Ground-state bootstrap of a double well coupled to two harmonic modes

On the whole of ℝ³, with ħ = 1, H = ½(p_x² + p_y² + p_z²) + V and
  V = 0.5(x² − 1)² + 0.5(y − x²)² + 2(z − x²)².
Bound the ground energy E₀ on both sides.

Bounds, including derived ones, are rounded outwards (lower ones down, upper ones up). Widths and growth factors come from the printed numbers, and keep two significant digits.

Expanded, V = 3x⁴ − x²y − 4x²z − x² + 0.5y² + 2z² + 0.5. The ground state is invariant under x → −x. The partial derivatives of V are
  V_x = 12x³ − 2xy − 8xz − 2x
  V_y = −x² + y
  V_z = −4x² + 4z
Stationarity, ⟨[H, O]⟩ = 0, gives
  O = xp_x: ⟨p_x²⟩ = 12⟨x⁴⟩ − 2⟨x²y⟩ − 8⟨x²z⟩ − 2⟨x²⟩
  O = yp_y: ⟨p_y²⟩ = −⟨x²y⟩ + ⟨y²⟩
  O = zp_z: ⟨p_z²⟩ = −4⟨x²z⟩ + 4⟨z²⟩
  O = p_y: −⟨x²⟩ + ⟨y⟩ = 0
  O = p_z: −4⟨x²⟩ + 4⟨z⟩ = 0
So E₀ = ⟨ε⟩, with ε = 9x⁴ − 2.5x²y − 10x²z − 2x² + y² + 4z² + 0.5.

Every state has ⟨O†O⟩ ≥ 0, and the ground state also has ⟨O†[H, O]⟩ ≥ 0, as O cannot lower its energy. For O = ∂_x + W, with a polynomial W, these are ⟨P⟩ ≥ 0 and ⟨N⟩ ≥ 0, where
  P = xV_x + W² − W_x, N = ½V_xx − 2WV_x + 0.5|∇W|², and likewise in the other variables.

From below:
  O = ∂_x + 0.5x: P₁ = 12x⁴ − 2x²y − 8x²z − 1.75x² − 0.5
  O = ∂_y + y − x²: P₂ = x⁴ − 3x²y + 2y² − 1
  O = ∂_z + 2z − 2x²: P₃ = 4x⁴ − 12x²z + 8z² − 2
  ε − 0.5P₁ − 0.5P₂ − 0.5P₃ = 0.5x⁴ − 1.125x² + 2.25
This equals 1.58 + vᵀGv, where the positive pivots of G's Gaussian elimination show that it is a sum of squares:
  v = (x², 1), G = [0.5, −0.5625; −0.5625, 0.67], pivots ≈ 0.50, 0.037
Hence E₀ ≥ 1.58.

From above:
  O = ∂_x + 7.1x: N₄ = −170.4x⁴ + 28.4x²y + 113.6x²z + 46.4x² − y − 4z + 24.205
  O = ∂_y + y: N₅ = 2x²y − 2y² + 1
  O = ∂_z + 2z + 0.1x²: N₆ = 0.8x⁴ + 15.2x²z + 0.02x² − 16z² + 4
  −ε − 0.0556N₄ − 0.516N₅ − 0.254N₆ + 0.038V_y − 0.031V_z = 0.27104x⁴ − 0.11104x²y − 0.17696x²z − 0.49892x² + 0.032y² + 0.064z² + 0.0936y + 0.0984z − 3.377798
This equals −3.7 + vᵀGv:
  v = (z, y, x², 1), G = [0.064, 0, −0.08848, 0.0492; 0, 0.032, −0.05552, 0.0468; −0.08848, −0.05552, 0.27104, −0.24946; 0.0492, 0.0468, −0.24946, 0.322202], pivots ≈ 0.064, 0.032, 0.052, 0.024
Hence E₀ ≤ 3.7.

Give weight 1 to x and weight 2 to y, z and each momentum. Both conditions, for all O up to a total weight, and stationarity, for products of two such O, form a semidefinite program in the moments. Its least and greatest ⟨H⟩ bound E₀, and its duals are checked exactly. The width between the bounds is relative to the zero-point energy, E₀ − min V ≈ 2.49.

constraints | free moments | lower | upper | width | seconds
⟨V⟩ with position moments only | 9 | 0 | none | — | 0.01
weight 2, without ⟨O†[H, O]⟩ ≥ 0 | 6 | 1.61 | none | — | 0.02
weight 2 (8 operators) | 6 | 1.61 | 3.64 | 0.82 | 0.03
weight 3 (14 operators) | 15 | 2.480 | 2.68 | 0.080 | 0.06
weight 4 (35 operators) | 31 | 2.49256 | 2.49370 | 4.6×10⁻⁴ | 0.3
weight 5 (56 operators) | 69 | 2.4928397 | 2.4928488 | 3.7×10⁻⁶ | 1
weight 6 (112 operators) | 107 | 2.49284484 | 2.49284487 | 1.2×10⁻⁸ | 15

Trial states give E₀ ≤ 2.60 (Hartree product) and E₀ ≤ 2.49284496 (24 oscillator states a variable). The bootstrap's upper bound passes the first at weight 4.

With constraints left out at weight 4, each bound's distance from the opposite end of the best interval, [2.49284484, 2.49284487], grows by the factor in brackets:

restriction | lower | upper
momenta appear in no product | 2.433 (×210) | 3.42 (×1100)
no O above weight 2 mixes variables | 2.435 (×200) | 2.76 (×310)
no O of weight 4 acts on x | 2.482 (×38) | 2.64 (×170)
no O of weight 4 acts on y | 2.49224 (×2.1) | 2.4994 (×7.7)
no O of weight 4 acts on z | 2.4913 (×5.4) | 2.514 (×25)

The same constraints bound other means. The further columns are uncertified.

mean of | certified at weight 4 | a loose optimum at weight 2, without ⟨O†[H, O]⟩ ≥ 0 | Hartree product state
y | [0.33733, 0.33812] | 1.10 | 0.28
z | [0.33733, 0.33812] | 1.10 | 0.28
x² | [0.33733, 0.33812] | 1.103 | 0.28
y² | [0.63998, 0.64058] | 1.72 | 0.58
z² | [0.40897, 0.40954] | 1.47 | 0.33
x²y² | [0.25342, 0.25430] | not fixed | 0.16
yz | [0.14676, 0.14734] | 1.22 | 0.079
x²z² | [0.20350, 0.20431] | not fixed | 0.092
x⁴ | [0.28349, 0.28424] | 1.216 | 0.19

The loose optimum has ⟨x⁴⟩/⟨x²⟩² = 1.00, as if |x| took a single value, while the true ratio is in [2.479, 2.498]. O = x + 0.39xy + 0.67xz − 0.22x³ has zero mean, ⟨O[H, O]⟩ ≤ 0.8594 and ⟨O²⟩ ≥ 0.6877, so E₁ − E₀ ≤ 1.250 (diagonalization gives 0.930). The variance of y is at least 0.525, so the dipole sum rule makes its polarizability at least 4 × 0.525² ≥ 1.102.